Bounding an observable with 2-RDM conditions: two C–C σ bonds and one C–H σ bond of housane with its C2–H9 bond stretched to 1.25 Å

Housane (C₅H₈, SMILES C1CC2CC12, with its heavy atoms numbered from the left), with its C2–H9 bond stretched from 1.09 to 1.25 Å. Bond lengths in Å: C1–C2 1.54; C2–C3 1.52. We keep 6 electrons in 6 localized RHF/6-31G orbitals, and freeze the other 32. Filled in the mean field: 1 = σ(C2–C3), 2 = σ(C1–C2), 3 = σ(C2–H9). Empty: 4 = σ*(C2–H9), 5 = σ*(C1–C2), 6 = σ*(C2–C3).

H = Σ h_pq E_pq + ½ Σ (pq|rs)(E_pq E_rs − δ_qr E_ps), where E_pq = a_p†a_q + b_p†b_q, and a and b annihilate up and down electrons. Our bounds are for this finite model, defined by these rounded integrals, with h_pq = h_qp, (pq|rs) = (qp|rs) = (rs|pq) and all others zero. Repulsion integrals under 15 were replaced by their mean field. All energies are in millihartree.
h11 = −2925, h22 = −2888, h33 = −2709, h44 = −2093, h55 = −2037, h66 = −2043, h12 = −185, h13 = −106, h14 = −48, h15 = 54, h16 = −317, h23 = −122, h24 = −49, h25 = 342, h26 = −55, h34 = −366, h35 = 58, h36 = −60, h45 = −29, h46 = 30, h56 = −29
(11|11) = 684, (11|22) = 402, (11|33) = 384, (11|44) = 401, (11|55) = 408, (11|66) = 625, (22|22) = 671, (22|33) = 383, (22|44) = 400, (22|55) = 613, (22|66) = 411, (33|33) = 626, (33|44) = 598, (33|55) = 388, (33|66) = 393, (44|44) = 616, (44|55) = 408, (44|66) = 413, (55|55) = 609, (55|66) = 418, (66|66) = 621
(12|12) = 15, (13|13) = 16, (14|14) = 18, (15|15) = 17, (16|16) = 154, (23|23) = 16, (24|24) = 18, (25|25) = 154, (26|26) = 17, (34|34) = 161, (35|35) = 19, (36|36) = 19, (45|45) = 21, (46|46) = 22, (56|56) = 20
(11|12) = 23, (11|25) = −88, (11|26) = 28, (11|34) = 99, (11|36) = 30, (11|45) = 23, (11|56) = −15, (22|12) = 24, (22|15) = −27, (22|16) = 85, (22|23) = 15, (22|34) = 99, (22|35) = −29, (22|46) = −22, (22|56) = −15, (33|13) = 21, (33|14) = 24, (33|16) = 88, (33|23) = 22, (33|24) = 25, (33|25) = −91, (33|56) = 16, (44|13) = 15, (44|14) = 18, (44|16) = 100, (44|23) = 16, (44|24) = 19, (44|25) = −102, (55|12) = 18, (55|15) = −21, (55|16) = 92, (55|34) = 105, (55|35) = −21, (55|46) = −18, (66|12) = 17, (66|25) = −97, (66|26) = 21, (66|34) = 107, (66|36) = 22, (66|45) = 18
(12|26) = 15, (12|56) = −15, (13|14) = 15, (13|36) = 15, (13|46) = 15, (14|46) = 18, (15|56) = 17, (16|25) = −45, (16|34) = 43, (23|24) = 15, (23|35) = −15, (23|45) = −15, (24|45) = −18, (25|34) = −44, (26|56) = −17, (35|45) = 17, (36|46) = 18

We want two-sided bounds on A = m3n5, a charge correlation of σ(C2–H9) and σ*(C1–C2), in the lowest singlet. Which conditions matter for it? The variational 2-RDM (two-electron reduced density matrix) lower bound, or bootstrap, is a semidefinite program. Its unknowns are the one- and two-body moments (expectation values), and it minimizes ⟨H⟩ under conditions that the true state meets. The moments that it finds, the minimizer, need not be those of any state. They can be taken real, and averaged over spin rotations. We start with the sum rules ⟨N⟩ = 6, ⟨E_pq N⟩ = 6⟨E_pq⟩ and ⟨S²⟩ = 0, and with ⟨O†O⟩ ≥ 0 for every O that removes two electrons (the P condition), adds two (Q) or moves one (G). To bound A, we minimize ⟨A⟩ or ⟨−A⟩ instead, with the ceiling ⟨H⟩ ≤ −10536.56, which is just above the energy of multireference CISD (up to two electrons moved from 222000 or 220200). We build several such CI states with the help of the exact eigenvector, and pick one with a small error. At each step we try further conditions, going on to larger ones, up to a limit, if none gains much. We shortlist them by their results, and from that list keep the cheapest that narrows the range at least three quarters as much as the best. Tables also give the gain in the energy bound.

For orbital 1, say, α1 = a1†a1, β1 = b1†b1, α1′ = 1 − α1, n1 = E11, m1 = 2 − n1, S1 is its spin, and z1, s1 and d1 project on zero, single and double occupation. A configuration lists the number of electrons in each orbital. We compare with a trial state, here the lowest singlet eigenvector, at −10537.027. Its main configurations, with their weights rounded down, are 222000 96.7%, 220200 1.2%, 202020 0.77%, 022002 0.69%, 211110 0.14%, 112011 0.13%. Numbers are computed in floating point unless they are called proved. Proved bounds are rounded outwards. Unproved energies and gains can be off by 1 in their last digit, as we round them so that they add up. Working uses the printed numbers, an expectation value given without working uses the unrounded moments, and a 0 may be a small number rounded.

The trial state has ⟨A⟩ = 0.0026. Adding λA to H, made Hermitian, would change its energy by λ⟨A⟩ − ½χλ² to second order, with χ = 0.00485 per hartree. So actual states with a small extra energy g can shift ⟨A⟩ by about √(2χg). P, Q and G bound the energy by −10539.358, which is g = 2.798 below the ceiling, and that suggests a range of ±0.0052. Diagonalizing H + λA for all λ shows that actual singlet states within that g shift it by −0.0025 and +0.0095 at most.

Step 1. The range is 0.0000 to 0.0513, a width of 0.0513. We always look at the end that is further from the trial state's value. Here that is the upper end, the minimizer of ⟨−A⟩. We show a few of the moments, rounded, in units of 10⁻⁴. We mostly pick ones that differ a lot from the trial state's, or that A or a test below depends on.
moment | meaning | trial state | minimizer
z3 | σ(C2–H9) empty | 131 | 177
m3n5 | holes in σ(C2–H9) times electrons in σ*(C1–C2) | 26 | 513
n4n5 | electrons in σ*(C2–H9) times electrons in σ*(C1–C2) | 22 | 496
S3·S5 | spin correlation of σ(C2–H9) and σ*(C1–C2) | 1 | 10
E43² | a pair from σ(C2–H9) to σ*(C2–H9) | −2256 | −2599
E52² | a pair from σ(C1–C2) to σ*(C1–C2) | −1774 | −2317
E51E61 | electrons from σ(C2–C3) to σ*(C1–C2) and from σ(C2–C3) to σ*(C2–C3) | −54 | −111
Against the trial state, the minimizer changes the terms of H that move no electrons by +16.66. Among the others, it saves most on moving a pair from σ(C1–C2) to σ*(C1–C2) (−8.36), then a pair from σ(C2–H9) to σ*(C2–H9) (−5.53).
With K = n4 + n5 + n6 electrons excited, ⟨K(K − 1)⟩/⟨K⟩ would be 1 for double excitations alone. It is 1.05 in the trial state and 2.36 in the minimizer, whose excitations come in larger bunches.

In the first two steps we search separately for broken equations ⟨[H, E_pq]⟩ = 0, and may reserve a numbered test for one of them, even if other kinds of test promise more. To find the other numbered tests, we scan thousands of simple inequalities at the minimizer, and pick a few that it breaks, favouring short ones with a large estimated gain.

(1) An eigenstate's energy doesn't change to first order when σ*(C1–C2) is rotated into σ*(C2–C3), so ⟨[H, E65]⟩ = 0. We write out the commutator's largest terms, with the moments as plain numbers, and add the others last.
⟨[H, E65]⟩ = ⟨−57 n5 + 137 E51E61 − 137 E52E62 + 57 n6 − 45 E51E52 + 15 m2n5 − 16 m3n5 + …⟩ = −57(0.031) + 137(−0.0111) − 137(−0.0092) + 57(0.0197) − 45(0.0206) + 15(0.0583) − 16(0.0513) + 0.16 ≈ −1.62, which is impossible.

Erdahl's T2 condition is ⟨O†O + OO†⟩ ≥ 0 for any sum O of products of a creator followed by two annihilators. The three-body terms cancel.
(2) This tests the amplitude for moving a pair from σ(C2–H9) to σ*(C2–H9) with the T2 operators u = b4†a3b5, v = b3†b2a3 and w = b3†a4b5, writing (u,v) for ⟨u†v + vu†⟩.
(u,u) = ⟨α3β4′β5 + α3′β4β5′⟩ = ⟨½ n5 + ¼ m3n4 − ¼ m3n5 − ¼ n4n5 + ⅓ S3·S4 − ⅓ S3·S5 − ⅓ S4·S5⟩ = ½(310) + ¼(721) − ¼(513) − ¼(496) + ⅓(−13) − ⅓(10) − ⅓(−9) ≈ 78
(v,v) = ⟨β2α3β3′ + β2′α3′β3⟩ = ⟨½ m3 − z3 − ⅔ S2·S3⟩ = ½(374) − 177 − ⅔(−10) ≈ 16.7
(w,w) = ⟨β3′α4β5 + β3α4′β5′⟩ = ⟨1 − ½ m3 − ½ n4 − ½ n5 + ¼ m3n4 + ¼ m3n5 + ¼ n4n5 + ⅓ S3·S4 − ⅓ S3·S5 − ⅓ S4·S5⟩ = 10000 − ½(374) − ½(371) − ½(310) + ¼(721) + ¼(513) + ¼(496) + ⅓(−13) − ⅓(10) − ⅓(−9) ≈ 9900
(u,v) = ⟨−b3†b5†b4b2⟩ = ⟨−⅙ E32E54 + ⅙ E52E34⟩ = −⅙(103) + ⅙(−161) = −44
(u,w) = ⟨−a4†b4†b3a3⟩ = ⟨−½ E43²⟩ = −½(−2599) = 1299.5
(v,w) = ⟨−a4†b5†b2a3⟩ = ⟨−⅙ E42E53 − ⅓ E52E43⟩ = −⅙(−179) − ⅓(540) ≈ −150
For O = 8u + 2v − w, (O,O) = 64(78) + 4(16.7) + 9900 + 32(−44) − 16(1299.5) − 4(−150) ≈ −6641, which is impossible. The trial state gives 4840.

(3) The spin of σ*(C1–C2) can couple to σ(C2–H9) only while that holds one electron, and S3·S5 is −¾ in a singlet and ¼ in a triplet. So S3·S5 ≤ ¼ s3.
⟨¼ s3 − S3·S5⟩ = ¼(19) − 10 = −5.25, which is impossible. The trial state gives 6.4.

T1 is like T2, but for products of three annihilators. Braces limit O to some orbitals. Three sets in braces give the orbitals for each of O's three factors. Doublet or quartet limits O to that spin. The Brillouin conditions are ⟨[H, E_pq]⟩ = 0, which holds in any eigenstate.
A condition's cost is its number of Lagrange multipliers: one for an equation or inequality, and r(r + 1)/2 for each spin block with r rows, which makes 2034 for P, Q and G.
To search for good orbitals for a type of condition, we estimate the gains of many choices for the end that we look at, solve with up to three of the most promising, and list the best for that end. Other candidates may just take the orbitals of a numbered test. In all we solve with 11 conditions, and list 7.
condition | cost | energy gain | least ⟨A⟩ | greatest ⟨A⟩ | width
(1) alone | 1 | 0.000 | 0.0000 | 0.0511 | 0.0511
(3) alone | 1 | 0.010 | 0.0000 | 0.0512 | 0.0512
(2) alone | 1 | 0.000 | 0.0000 | 0.0391 | 0.0391
Brillouin conditions | 15 | 0.000 | 0.0000 | 0.0509 | 0.0509
T2 on {3,5} | 39 | 0.003 | 0.0000 | 0.0513 | 0.0513
quartet T2 on {3,4}†{2,4,5}{3,4,5} | 78 | 0.081 | 0.0000 | 0.0301 | 0.0301
doublet T1 on {2,5}{3,4}{2,3,4,5} | 136 | 0.095 | 0.0000 | 0.0286 | 0.0286
The Brillouin conditions close 0% of the energy gap, and 1% of the range. We keep quartet T2 on {3,4}†{2,4,5}{3,4,5}.

Step 2. We look at the upper end, the minimizer of ⟨−A⟩.
moment | meaning | trial state | minimizer
m2m3 | holes in σ(C1–C2) times holes in σ(C2–H9) | 23 | 283
m3n4 | holes in σ(C2–H9) times electrons in σ*(C2–H9) | 549 | 605
m3n5 | holes in σ(C2–H9) times electrons in σ*(C1–C2) | 26 | 301
E32² | a pair from σ(C1–C2) to σ(C2–H9) | 32 | 94
E52² | a pair from σ(C1–C2) to σ*(C1–C2) | −1774 | −2329
⟨K(K − 1)⟩/⟨K⟩ is 2.04, against 1.05 in the trial state.

(4) An odd number of electrons in σ(C2–H9), σ*(C2–H9) and σ*(C1–C2) leaves a net spin. With Y = m3 − n4 − n5 + 1 and T = S3 + S4 + S5, Y + 2Tz is odd, so its square is at least 1, and averaging over rotations gives 3Y² + 4T² ≥ 3.
⟨Y²⟩ = ⟨1 + 3 m3 − n4 − n5 + 2 z3 + 2 d4 + 2 d5 − 2 m3n4 − 2 m3n5 + 2 n4n5⟩ = 10000 + 3(328) − 320 − 314 + 2(149) + 2(145) + 2(149) − 2(605) − 2(301) + 2(219) = 9862
⟨T²⟩ = ⟨¾ s3 + ¾ s4 + ¾ s5 + 2 S3·S4 + 2 S3·S5 + 2 S4·S5⟩ = ¾(31) + ¾(31) + ¾(16) + 2(−20) + 2(6) + 2(−6) = 18.5
⟨3Y² + 4T² − 3⟩ = 3(9862) + 4(18.5) − 30000 = −340, which is impossible. The trial state gives 19.9.

(5) This tests the amplitude for moving a pair from σ(C1–C2) to σ(C2–H9) with the T2 operators u = b2†a3a4 and v = b3†a2a4.
(u,u) = ⟨β2′α3α4 + β2α3′α4′⟩ = ⟨½ m3 − ¼ m2m3 + ¼ m2n4 − ¼ m3n4 + ⅓ S2·S3 + ⅓ S2·S4 + ⅓ S3·S4⟩ = ½(328) − ¼(283) + ¼(211) − ¼(605) + ⅓(−8) + ⅓(6) + ⅓(−20) ≈ −12.6, which is already impossible
(v,v) = ⟨α2β3′α4 + α2′β3α4′⟩ = ⟨½ m2 − ¼ m2m3 − ¼ m2n4 + ¼ m3n4 + ⅓ S2·S3 + ⅓ S2·S4 + ⅓ S3·S4⟩ = ½(307) − ¼(283) − ¼(211) + ¼(605) + ⅓(−8) + ⅓(6) + ⅓(−20) ≈ 174
(u,v) = ⟨−a3†b3†b2a2⟩ = ⟨−½ E32²⟩ = −½(94) = −47
For O = 4u + v, (O,O) = 16(−12.6) + 174 + 8(−47) ≈ −404, which is impossible. The trial state gives 120.

We can ask that a few orbitals have a positive reduced density matrix, with only the electron numbers and spins that the other orbitals can complete. Its higher moments are new unknowns, shared with any other condition on those orbitals.
We solve with 14 conditions, and list 8.
condition | cost | energy gain | least ⟨A⟩ | greatest ⟨A⟩ | width
(5) alone | 1 | 0.043 | 0.0000 | 0.0281 | 0.0281
(5) with any coefficients | 3 | 0.059 | 0.0000 | 0.0279 | 0.0279
Brillouin conditions | 15 | 0.003 | 0.0000 | 0.0298 | 0.0298
T1 on {3,4,5} | 37 | 0.155 | 0.0000 | 0.0279 | 0.0279
density matrix of {3,4,5} | 105 | 0.225 | 0.0000 | 0.0220 | 0.0220
density matrix of {2,3,5} | 105 | 0.239 | 0.0000 | 0.0212 | 0.0212
doublet T1 on {2,5}{2,3,4}{3,4,5} | 171 | 0.318 | 0.0000 | 0.0260 | 0.0260
T1 on {1,3}{2,4}{5,6} | 172 | 0.048 | 0.0000 | 0.0277 | 0.0277
We keep the density matrix of {2,3,5}.

Step 3. We look at the upper end, the minimizer of ⟨−A⟩.
moment | meaning | trial state | minimizer
d6 | σ*(C2–C3) doubly occupied | 74 | 86
n5 | electrons in σ*(C1–C2) | 194 | 301
m3n5 | holes in σ(C2–H9) times electrons in σ*(C1–C2) | 26 | 212
S3·S6 | spin correlation of σ(C2–H9) and σ*(C2–C3) | 1 | 16
E52² | a pair from σ(C1–C2) to σ*(C1–C2) | −1774 | −2029
⟨K(K − 1)⟩/⟨K⟩ is 1.76, against 1.05 in the trial state.

(6) The spin of σ*(C2–C3) can't pair fully with σ(C2–C3) and σ*(C2–H9) at once. They have spin j ≤ 1, and its product with a spin ½ is at least −(j + 1)/2. So S6·(S1 + S4) ≥ −s6.
⟨s6 + S1·S6 + S4·S6⟩ = 36 + (−23) + (−17) = −4, which is impossible. The trial state gives 6.4.

(7) W = 3 S1·S6 − 5 S3·S6 vanishes unless σ*(C2–C3) has an unpaired electron. If only orbital 1 has one too, W ≥ −9/4, and if only 3 has, W ≥ −5/4. If both have, W is −½ in the quartet and −3 or 4 in the doublets. So W ≥ −3 s6.
⟨3 s6 + 3 S1·S6 − 5 S3·S6⟩ = 3(36) + 3(−23) − 5(16) = −41, which is impossible. The trial state gives 17.4.

T2′ extends T2 by letting each of its two squares add its own single annihilators, on any of the same orbitals, to O. A triangle inequality says that the probabilities of an occupation pattern on three spin orbitals and of its opposite have a nonnegative sum.
We solve with 15 conditions, and list 8.
condition | cost | energy gain | least ⟨A⟩ | greatest ⟨A⟩ | width
Brillouin conditions | 15 | 0.004 | 0.0001 | 0.0209 | 0.0208
(6) for every choice of orbitals | 60 | 0.005 | 0.0000 | 0.0212 | 0.0212
(7) for every choice of orbitals | 120 | 0.017 | 0.0000 | 0.0212 | 0.0212
T2 on {1,5,6} | 423 | 0.040 | 0.0001 | 0.0204 | 0.0203
all triangle inequalities | 440 | 0.000 | 0.0000 | 0.0209 | 0.0209
density matrix of {2,3,4,5} | 860 | 0.363 | 0.0001 | 0.0125 | 0.0124
T1 on {1,2,3,5,6} | 875 | 0.837 | 0.0003 | 0.0171 | 0.0168
T2′ on {1,2,5,6}†{5,6}{1,5,6} | 898 | 0.238 | 0.0001 | 0.0198 | 0.0197
We keep the density matrix of {2,3,4,5}.

Step 4. We look at the upper end, the minimizer of ⟨−A⟩.
moment | meaning | trial state | minimizer
m1m3 | holes in σ(C2–C3) times holes in σ(C2–H9) | 21 | 132
m1n4 | holes in σ(C2–C3) times electrons in σ*(C2–H9) | 23 | 136
m1n6 | holes in σ(C2–C3) times electrons in σ*(C2–C3) | 317 | 363
m3n5 | holes in σ(C2–H9) times electrons in σ*(C1–C2) | 26 | 125
E52E43 | electrons from σ(C1–C2) to σ*(C1–C2) and from σ(C2–H9) to σ*(C2–H9) | 776 | 969
⟨K(K − 1)⟩/⟨K⟩ is 1.59, against 1.05 in the trial state.

(8) This tests the amplitude for moving a pair from σ(C2–C3) to σ(C2–H9) with the T1 operators u = a1b1a6, v = a2b2a6 and w = a3b3a6.
(u,u) = ⟨α1β1α6 + α1′β1′α6′⟩ = ⟨½ n6 + z1 − ½ m1n6⟩ = ½(198) + 86 − ½(363) = 3.5
(v,v) = ⟨α2β2α6 + α2′β2′α6′⟩ = ⟨½ n6 + z2 − ½ m2n6⟩ = ½(198) + 96 − ½(73) = 158.5
(w,w) = ⟨α3β3α6 + α3′β3′α6′⟩ = ⟨½ n6 + z3 − ½ m3n6⟩ = ½(198) + 154 − ½(130) = 188
(u,v) = ⟨a2†b2†b1a1⟩ = ⟨½ E21²⟩ = ½(72) = 36
(u,w) = ⟨a3†b3†b1a1⟩ = ⟨½ E31²⟩ = ½(92) = 46
(v,w) = ⟨a3†b3†b2a2⟩ = ⟨½ E32²⟩ = ½(72) = 36
For O = 7u − v − w, (O,O) = 49(3.5) + 158.5 + 188 − 14(36) − 14(46) + 2(36) = −558, which is impossible. The trial state gives 121.

(9) This tests the amplitude for moving two electrons from σ(C2–H9) and σ*(C2–H9) to σ(C2–C3) and σ*(C2–C3) with the T2′ operators u = E36a1, v = a1E14 and w = n6a4.
(u,u) = ⟨m1 − ½ m1m3 − ½ m1n6 + ½ m3n6 − 2 S3·S6⟩ = 198 − ½(132) − ½(363) + ½(130) − 2(11) = −6.5, which is already impossible
(v,v) = ⟨m1 − z1 − 2 S1·S4⟩ = 198 − 86 − 2(10) = 92
(w,w) = ⟨n6 + 2 d6⟩ = 198 + 2(86) = 370
(u,v) = ⟨E63E14⟩ = −15
(u,w) = ⟨−½ E63E14⟩ = −½(−15) = 7.5
(v,w) = ⟨½ m1n6⟩ = ½(363) = 181.5
For O = 2u + 2v − w, (O,O) = 4(−6.5) + 4(92) + 370 + 8(−15) − 4(7.5) − 4(181.5) = −164, which is impossible. The trial state gives 116.

The stability condition is ⟨[O†, [H, O]]⟩ ≥ 0 for every combination O of the E_pq, which keeps N and S and so can't lower the energy.
We solve with 14 conditions, and list 9.
condition | cost | energy gain | least ⟨A⟩ | greatest ⟨A⟩ | width
(8) alone | 1 | 0.317 | 0.0001 | 0.0113 | 0.0112
(9) with any coefficients | 6 | 0.023 | 0.0001 | 0.0125 | 0.0124
Brillouin conditions | 15 | 0.010 | 0.0001 | 0.0122 | 0.0121
T2 on {3,4,5,6}†{1}{4,5,6} | 378 | 0.246 | 0.0001 | 0.0115 | 0.0114
T1 on {4,6}{1,3,5}{1,3,4,5} | 423 | 0.448 | 0.0002 | 0.0106 | 0.0104
doublet T1 on {1,6}{1,3,5}{2,3,5,6} | 435 | 0.614 | 0.0002 | 0.0102 | 0.0100
all triangle inequalities | 440 | 0.000 | 0.0001 | 0.0125 | 0.0124
stability condition | 666 | 0.000 | 0.0001 | 0.0125 | 0.0124
density matrix of {1,2,3,6} | 860 | 0.856 | 0.0003 | 0.0093 | 0.0090
We keep the density matrix of {1,2,3,6}.

Step 5. We look at the upper end, the minimizer of ⟨−A⟩.
moment | meaning | trial state | minimizer
n5 | electrons in σ*(C1–C2) | 194 | 239
m3n4 | holes in σ(C2–H9) times electrons in σ*(C2–H9) | 549 | 594
m3n5 | holes in σ(C2–H9) times electrons in σ*(C1–C2) | 26 | 93
E52² | a pair from σ(C1–C2) to σ*(C1–C2) | −1774 | −1839
E52E43 | electrons from σ(C1–C2) to σ*(C1–C2) and from σ(C2–H9) to σ*(C2–H9) | 776 | 947
⟨K(K − 1)⟩/⟨K⟩ is 1.29, against 1.05 in the trial state.

(10) This tests the amplitude for moving an electron from σ*(C1–C2) to σ*(C2–C3) with the T1 operators u = a3a4a5 and v = a3a4a6.
(u,u) = ⟨α3α4α5 + α3′α4′α5′⟩ = ⟨½ m3 − ¼ m3n4 − ¼ m3n5 + ¼ n4n5 + ⅓ S3·S4 + ⅓ S3·S5 + ⅓ S4·S5⟩ = ½(335) − ¼(594) − ¼(93) + ¼(60) + ⅓(−26) + ⅓(2) + ⅓(−4) ≈ 1.4
(v,v) = ⟨α3α4α6 + α3′α4′α6′⟩ = ⟨½ m3 − ¼ m3n4 − ¼ m3n6 + ¼ n4n6 + ⅓ S3·S4 + ⅓ S3·S6 + ⅓ S4·S6⟩ = ½(335) − ¼(594) − ¼(63) + ¼(58) + ⅓(−26) + ⅓(1) + ⅓(−1) ≈ 9.1
(u,v) = ⟨−a6†a5α3′ + a6†a5α4⟩ = ⟨−⅙ E65m3 + ⅙ E65n4 − ⅙ E63E35 − ⅙ E45E64⟩ = −⅙(40) + ⅙(6) − ⅙(24) − ⅙(9) ≈ −11.2
For O = 2u + v, (O,O) = 4(1.4) + 9.1 + 4(−11.2) ≈ −30, which is impossible. The trial state gives 4.

We solve with 16 conditions, and list 9.
condition | cost | energy gain | least ⟨A⟩ | greatest ⟨A⟩ | width
Brillouin conditions | 15 | 0.001 | 0.0003 | 0.0092 | 0.0089
T1 on {3,4,5,6} | 220 | 0.049 | 0.0003 | 0.0091 | 0.0088
T2′ on {2,5,6} | 606 | 0.008 | 0.0003 | 0.0092 | 0.0089
density matrix of {3,4,5,6} | 860 | 0.123 | 0.0004 | 0.0086 | 0.0082
density matrix of {1,2,5,6} | 860 | 0.222 | 0.0004 | 0.0080 | 0.0076
T2′ on {1,6}†{2,3,6}{1,4,5,6} | 1964 | 0.169 | 0.0004 | 0.0084 | 0.0080
all of T1 | 2695 | 0.377 | 0.0005 | 0.0071 | 0.0066
T2 on {1,2,3,4,5,6}†{1,2,6}{1,2,5,6} | 4761 | 0.230 | 0.0004 | 0.0079 | 0.0075
T2′ on {1,5,6}†{1,2,4,6}{1,3,5,6} | 5436 | 0.269 | 0.0004 | 0.0078 | 0.0074
We keep all of T1.

In one more step we solve with 12 conditions, but the one that we would keep narrows the range by only 5%. We stop without it.

For comparison, we add whole conditions to P, Q and G in place of ours.
condition | cost | energy gap | width | width with the Brillouin conditions too
all of T1 | 2695 | 0.470 | 0.0152 | 0.0152
all of T2′ | 30201 | 0.055 | 0.0066 | 0.0066

For the conditions that we kept, the Lagrange multipliers write A and −A as constants plus terms with nonnegative expectation values (sum-of-squares certificates, too long to print). Rounding them and the trial state, checking in exact arithmetic and rounding the result outwards proves 0.0004 ≤ ⟨A⟩ ≤ 0.0071.